A parabolic quantum dot with Dresselhaus coupling in a magnetic field

An electron in the continuum plane has H = ½π² + ½r² + 1.25(σ_xπ_x − σ_yπ_y), with π = p + 0.75(−y, x) for a field B = 1.5, Pauli matrices σ and ħ = m = e = 1. Enclose E, the lowest level with J = L_z − σ_z/2 = −5/2.

Bounds, including intermediate ones, are rounded outwards (lower ones down, upper ones up). Relative gaps and percentages come from the printed numbers.

The Fock–Darwin frequencies are Ω = √(1 + 0.5625) = 1.25 and Ω ± B/2 = 2 and 0.5. With n₊ and n₋ circular quanta, L_z = n₊ − n₋ and the energy is 1.25 + 2n₊ + ½n₋. The coupling raises n₊ while turning ↓ to ↑, with the squared element (1.25·2)²(n₊ + 1)/1.25 = 5(n₊ + 1), and raises n₋ while turning ↑ to ↓, with 0.3125(n₋ + 1). The sector is a chain with energies aᵢ and bonds bᵢ from i to i + 1:
i | n₊, n₋, spin | aᵢ | bᵢ²
0 | 0, 2, ↑ | 2.25 | 0.9375
1 | 0, 3, ↓ | 2.75 | 5
2 | 1, 3, ↑ | 4.75 | 1.25
3 | 1, 4, ↓ | 5.25 | 10
4 | 2, 4, ↑ | 7.25 | 1.5625
5 | 2, 5, ↓ | 7.75 | 15
6 | 3, 5, ↑ | 9.75 | 1.875
7 | 3, 6, ↓ | 10.25 | 20
8 | 4, 6, ↑ | 12.25 | 2.1875
9 | 4, 7, ↓ | 12.75 | 25

Read as a gauge field, the coupling costs 1.5625, and the diamagnetic inequality gives H ≥ 1 − 1.5625 = −0.5625. Completing a square on each mode instead leaves 1.25 − 2.5 for ↓ and 1.25 − 0.625 for ↑, so H ≥ −1.25.

Cutting the chain gives upper bounds. For lower bounds, Cauchy–Schwarz trades each bond b of the tail for shifts −w and −b²/w of its two sites. If the tail then stays above ε, there are at most as many levels below ε as negative pivots dᵢ = aᵢ − ε − bᵢ²/dᵢ₊₁.

Keep 4 sites, with w alternating between 2 and 0.32 from b₃ on. Site 4 becomes 7.25 − 0.32 − 10/2 ≥ 1.930, and site 5 becomes 7.75 − 2 − 1.5625/0.32 ≥ 0.867. Every two sites these rise by 0 and 1.5. At ε = 0.721:
  d₃ = 4.529 − 2 ≈ 2.529
  d₂ = 4.029 − 1.25/2.529 ≈ 3.534733
  d₁ = 2.029 − 5/3.534733 ≈ 0.61447
  d₀ = 1.529 − 0.9375/0.61447 ≈ 0.0033
With no negative pivots, E ≥ 0.721. The plain cut at ε = 0.768 has
  d₃ = 4.482
  d₂ = 3.982 − 1.25/4.482 ≈ 3.7031
  d₁ = 1.982 − 5/3.7031 ≈ 0.63178
  d₀ = 1.482 − 0.9375/0.63178 ≈ −0.0019
With one negative pivot, E ≤ 0.768.

Keep 8 sites, with w alternating between 2 and 0.22 from b₇ on. Site 8 becomes 12.25 − 0.22 − 20/2 ≥ 2.0300000, and site 9 becomes 12.75 − 2 − 2.1875/0.22 ≥ 0.8068181. Every two sites these rise by 0 and 1.1. At ε = 0.7358077:
  d₇ = 9.5141923 − 2 ≈ 7.514192
  d₆ = 9.0141923 − 1.875/7.514192 ≈ 8.7646645
  d₅ = 7.0141923 − 15/8.7646645 ≈ 5.3027748
  d₄ = 6.5141923 − 1.5625/5.3027748 ≈ 6.2195352
  d₃ = 4.5141923 − 10/6.2195352 ≈ 2.9063551
  d₂ = 4.0141923 − 1.25/2.9063551 ≈ 3.58410033
  d₁ = 2.0141923 − 5/3.58410033 ≈ 0.619142067
  d₀ = 1.5141923 − 0.9375/0.619142067 ≈ 0.00000024
With no negative pivots, E ≥ 0.7358077. The plain cut at ε = 0.7358123 has
  d₇ = 9.5141877
  d₆ = 9.0141877 − 1.875/9.5141877 ≈ 8.817113598
  d₅ = 7.0141877 − 15/8.817113598 ≈ 5.312950687
  d₄ = 6.5141877 − 1.5625/5.312950687 ≈ 6.2200950024
  d₃ = 4.5141877 − 10/6.2200950024 ≈ 2.9064952136
  d₂ = 4.0141877 − 1.25/2.9064952136 ≈ 3.5841164602
  d₁ = 2.0141877 − 5/3.5841164602 ≈ 0.619143746
  d₀ = 1.5141877 − 0.9375/0.619143746 ≈ −0.00000025
With one negative pivot, E ≤ 0.7358123.

In exact arithmetic, with gaps relative to the oscillator energy 1.25:
sites | first w | lower | upper | relative gap | seconds
1 | 2 | 0.2 | 2.3 | 1.7 | 0.03
2 | 2 | 0.2 | 1.6 | 1.1 | 0.04
3 | 0.5 | 0.72 | 0.83 | 0.088 | 0.04
4 | 2 | 0.721 | 0.768 | 0.038 | 0.04
5 | 0.32 | 0.7356 | 0.7380 | 0.0019 | 0.05
6 | 2 | 0.73567 | 0.73637 | 5.6e-4 | 0.04
8 | 2 | 0.7358077 | 0.7358123 | 3.7e-6 | 0.04
10 | 2 | 0.735808390 | 0.735808406 | 1.3e-8 | 0.05

The eigenstate's weights on sites 0 to 7 are about 0.2184, 0.5343, 0.2079, 0.0308, 0.0080, 4.4e-4, 8.6e-5 and 2.7e-6 (uncertified). They give ⟨σ_z⟩ ≈ −0.131. Second-order perturbation theory from site 0 gives 2.25 − 0.9375/0.5 ≈ 0.375, which is below the best lower bound by 29% of 1.25.

The lowest level at six values of J:
J | without the coupling | lower | upper
3/2 | 3.25 | 0.89143 | 0.89144
1/2 | 1.25 | −0.24079 | −0.24078
−1/2 | 1.25 | 0.04514 | 0.04515
−3/2 | 1.75 | 0.37799 | 0.37800
−5/2 | 2.25 | 0.73580 | 0.73581
−7/2 | 2.75 | 1.10980 | 1.10981
Of these, J = 1/2 is the lowest.